Density-matrix bounds for doublet MgS⁺ as its bond stretches, (5e, 7o)

The bond length is set to r = 1.9, 2.29, 2.7, 3.3, 3.9, 4.6 and 5.7 Å. At each point H is the Coulomb Hamiltonian of 5 electrons in the 7 natural orbitals of a ²B₂ CASSCF/cc-pVDZ solution, with 11 inner orbitals (7 a₁, 2 b₁, 2 b₂) kept full. This finite model is defined by its integrals in double precision, and its lower bounds say nothing about the continuum.

Orbitals at 2.29 Å (C2v labels; main atomic weights; outer means beyond the valence shells):
1 (b₁): S 3pπ
2 (a₁): σ on S; S 3p 60%, S 3s 29%
3 (b₂): S 3pπ
4 (a₁): partly outer σ
5 (b₁): outer π
6 (b₂): outer S dπ
7 (a₁): outer S dδ

E(r) is H's lowest doublet eigenvalue, in millihartree (mEh) from −596.882 hartree. The correlation energy will mean its depth below Φ, the high-spin determinant of these orbitals with most weight in that state. How do the lower bounds hold up along this path, and what do they prove about its shape?

Energy bounds are rounded outwards (lower ones down, upper ones up). The gaps and percentages that follow come from the printed numbers.

⟨H⟩ is linear in the one- and two-electron density matrices (the moments), so its minimum under conditions that every state obeys is a lower bound, here certified in interval arithmetic. The minimizing moments are called the optimum. With annihilators a, occupations n = a†a and their total N, ⟨B†B⟩ ≥ 0 for any linear combination B of monomials aa (D), a†a† (Q) or a†a (G). For aaa (T1) or a†aa (T2), the three-electron terms cancel in ⟨B†B + BB†⟩ ≥ 0. With S_z = S = 1/2, the sum rules are ⟨X(N↑ − 3)⟩ = ⟨X(N↓ − 2)⟩ = ⟨XS₊⟩ = 0 for X = 1 or a†a.

Full CI gives the trial state Ψ (²B₂), which is numerically exact, so the gaps below are the lower bounds' own slack.
r | natural occupations | weight of Φ | correlation energy | E ≤
1.9 Å | 1.98 1.96 1.00 0.02 0.02 0.01 0.01 | 0.97 | 54.0 | −8.791
2.29 Å | 1.98 1.96 1.00 0.03 0.02 0.01 0.01 | 0.96 | 55.0 | −55.179
2.7 Å | 1.97 1.91 0.99 0.08 0.02 0.01 0.01 | 0.94 | 58.0 | −30.452
3.3 Å | 1.98 1.49 1.00 0.50 0.01 0.01 0.00 | 0.68 | 89.1 | −3.662
3.9 Å | 1.98 1.23 1.00 0.77 0.01 0.01 0.00 | 0.50 | 124 | 4.029
4.6 Å | 1.98 1.09 1.00 0.91 0.01 0.01 0.00 | 0.42 | 154 | 5.977
5.7 Å | 1.99 1.02 1.00 0.98 0.01 0.01 0.00 | 0.38 | 176 | 6.335
At 3.9 Å, 4.6 Å and 5.7 Å, Φ is a poor reference. It may lie well above the Hartree–Fock determinant, which would make the relative gaps there look smaller.

Lower bounds, with each gap as a share of the correlation energy:
r | DQ | DQG | DQG+T1 | DQG+T1+T2
1.9 Å | −174.0 (306%) | −17.77 (17%) | −13.78 (9.2%) | −8.916 (0.23%)
2.29 Å | −224.7 (308%) | −64.42 (17%) | −60.45 (9.6%) | −55.306 (0.23%)
2.7 Å | −173.4 (246%) | −38.13 (13%) | −35.22 (8.2%) | −30.595 (0.25%)
3.3 Å | −78.5 (84%) | −9.21 (6.2%) | −7.45 (4.3%) | −3.777 (0.13%)
3.9 Å | −57.2 (49%) | −2.98 (5.7%) | −1.40 (4.4%) | 3.892 (0.11%)
4.6 Å | −51.6 (37%) | −0.46 (4.2%) | 1.04 (3.2%) | 5.859 (0.077%)
5.7 Å | −49.2 (32%) | 0.78 (3.2%) | 2.19 (2.4%) | 6.235 (0.057%)
mean seconds | 0.1 | 0.2 | 0.3 | 2.5

Next is the DQG optimum, uncertified. An eigenvalue is the least value of a condition's mean square over B with coefficients of norm 1 (– if above −10⁻⁵). At every point another doublet is so close that the optimum may resemble a mixture of states.
r | DQG gap | largest difference from Ψ's occupations | T1 eigenvalue | T2 eigenvalue | gap closed by T1
1.9 Å | 8.979 | 0.28 | −0.0057 | −0.0090 | 44%
2.29 Å | 9.241 | 0.28 | −0.0050 | −0.0088 | 43%
2.7 Å | 7.678 | 0.21 | −0.0063 | −0.010 | 38%
3.3 Å | 5.548 | 0.25 | −0.0058 | −0.012 | 32%
3.9 Å | 7.009 | 0.44 | −0.0085 | −0.011 | 23%
4.6 Å | 6.437 | 0.40 | −0.0082 | −0.011 | 23%
5.7 Å | 5.555 | 0.34 | −0.0071 | −0.0091 | 25%

At 2.29 Å, where the DQG gap is largest in mEh, Ψ has the leading weights |2210000⟩ 0.963, |2012000⟩ 0.0066, |1111100⟩ 0.0066 (digits are occupations of that point's natural orbitals, in order). The DQG optimum violates T1, for example on orbitals 1, 3 [S 3pπ] and 7 [outer S dδ]. For B = a₇↑a₃↑a₁↑ (braces are anticommutators), {B†, B} = n₁↑n₃↑n₇↑ + (1−n₁↑)(1−n₃↑)(1−n₇↑) = 1 − n₁↑ − n₃↑ − n₇↑ + n₁↑n₃↑ + n₁↑n₇↑ + n₃↑n₇↑ has the mean 0.001 in Ψ, but −0.003 in that optimum. Alone, this inequality gives E ≥ −64.15, closing 2.9% of the gap.

That optimum also violates T2, for example on orbitals 1, 3 [S 3pπ], 5 [outer π], 6 [outer S dπ] and 7 [outer S dδ]. Take B₁ = a†₅↑a₇↑a₃↑ and B₂ = a†₆↑a₇↑a₁↑.
rounded mean of | Ψ | DQG
{B₁†, B₁} = n₃↑(1−n₅↑)n₇↑ + (1−n₃↑)n₅↑(1−n₇↑) = n₅↑ − n₃↑n₅↑ + n₃↑n₇↑ − n₅↑n₇↑ | 0.0049 | 0.0001
{B₂†, B₂} = n₁↑(1−n₆↑)n₇↑ + (1−n₁↑)n₆↑(1−n₇↑) | 0.0029 | −0.0003
{B₁†, B₂} = −[n₇↑ + (1−n₇↑)]a†₃↑a†₆↑a₅↑a₁↑ = −a†₃↑a†₆↑a₅↑a₁↑ | 0.0000 | −0.0017
The last column's −0.0003 for B₂ is already impossible, and the cross term makes it worse. For B = B₁ + B₂, ⟨B†B + BB†⟩ = 0.0001 − 0.0003 − 2×0.0017 = −0.0036, against 0.0078 in Ψ. Alone, this 2×2 block gives E ≥ −64.35, closing 0.8% of the gap.

At 5.7 Å, Ψ has the leading weights |2210000⟩ 0.379, |2012000⟩ 0.360, |2111000⟩ 0.251. The DQG optimum violates T2, for example on orbitals 1 [S 3pπ], 5 [outer S d] and 6 [outer S dπ]. Take B₁ = a†₅↑a₆↓a₁↓ and B₂ = a†₆↑a₅↓a₁↓.
rounded mean of | Ψ | DQG
{B₁†, B₁} = n₁↓(1−n₅↑)n₆↓ + (1−n₁↓)n₅↑(1−n₆↓) = n₅↑ − n₁↓n₅↑ + n₁↓n₆↓ − n₅↑n₆↓ | 0.0032 | 0.0020
{B₂†, B₂} = n₁↓n₅↓(1−n₆↑) + (1−n₁↓)(1−n₅↓)n₆↑ | 0.0020 | 0.0012
{B₁†, B₂} = −[n₁↓ + (1−n₁↓)]a†₆↑a†₆↓a₅↓a₅↑ = −a†₆↑a†₆↓a₅↓a₅↑ | −0.0025 | −0.0033
In the last column the cross term's size exceeds the Cauchy–Schwarz limit √(0.0020×0.0012) = 0.0015. For B = B₁ + B₂, ⟨B†B + BB†⟩ = 0.0020 + 0.0012 − 2×0.0033 = −0.0034, against 0.0002 in Ψ. Alone, this 2×2 block, the better of two tried, gives E ≥ 1.09, closing 5.6% of the gap.

One point's lower bound and another's upper bound enclose E(5.7 Å) − E(2.29 Å), which the trial energies put at 61.514.
conditions | at least | at most | width over that
DQG | 0.78 − (−55.179) = 55.959 | 6.335 − (−64.42) = 70.755 | 24%
DQG+T1 | 2.19 − (−55.179) = 57.369 | 6.335 − (−60.45) = 66.785 | 15%
DQG+T1+T2 | 6.235 − (−55.179) = 61.414 | 6.335 − (−55.306) = 61.641 | 0.37%
DQG proves that 2.29 Å is the lowest of these points in this orbital space, whereas DQ cannot rule out 1.9 Å, 2.7 Å, 3.3 Å or 3.9 Å.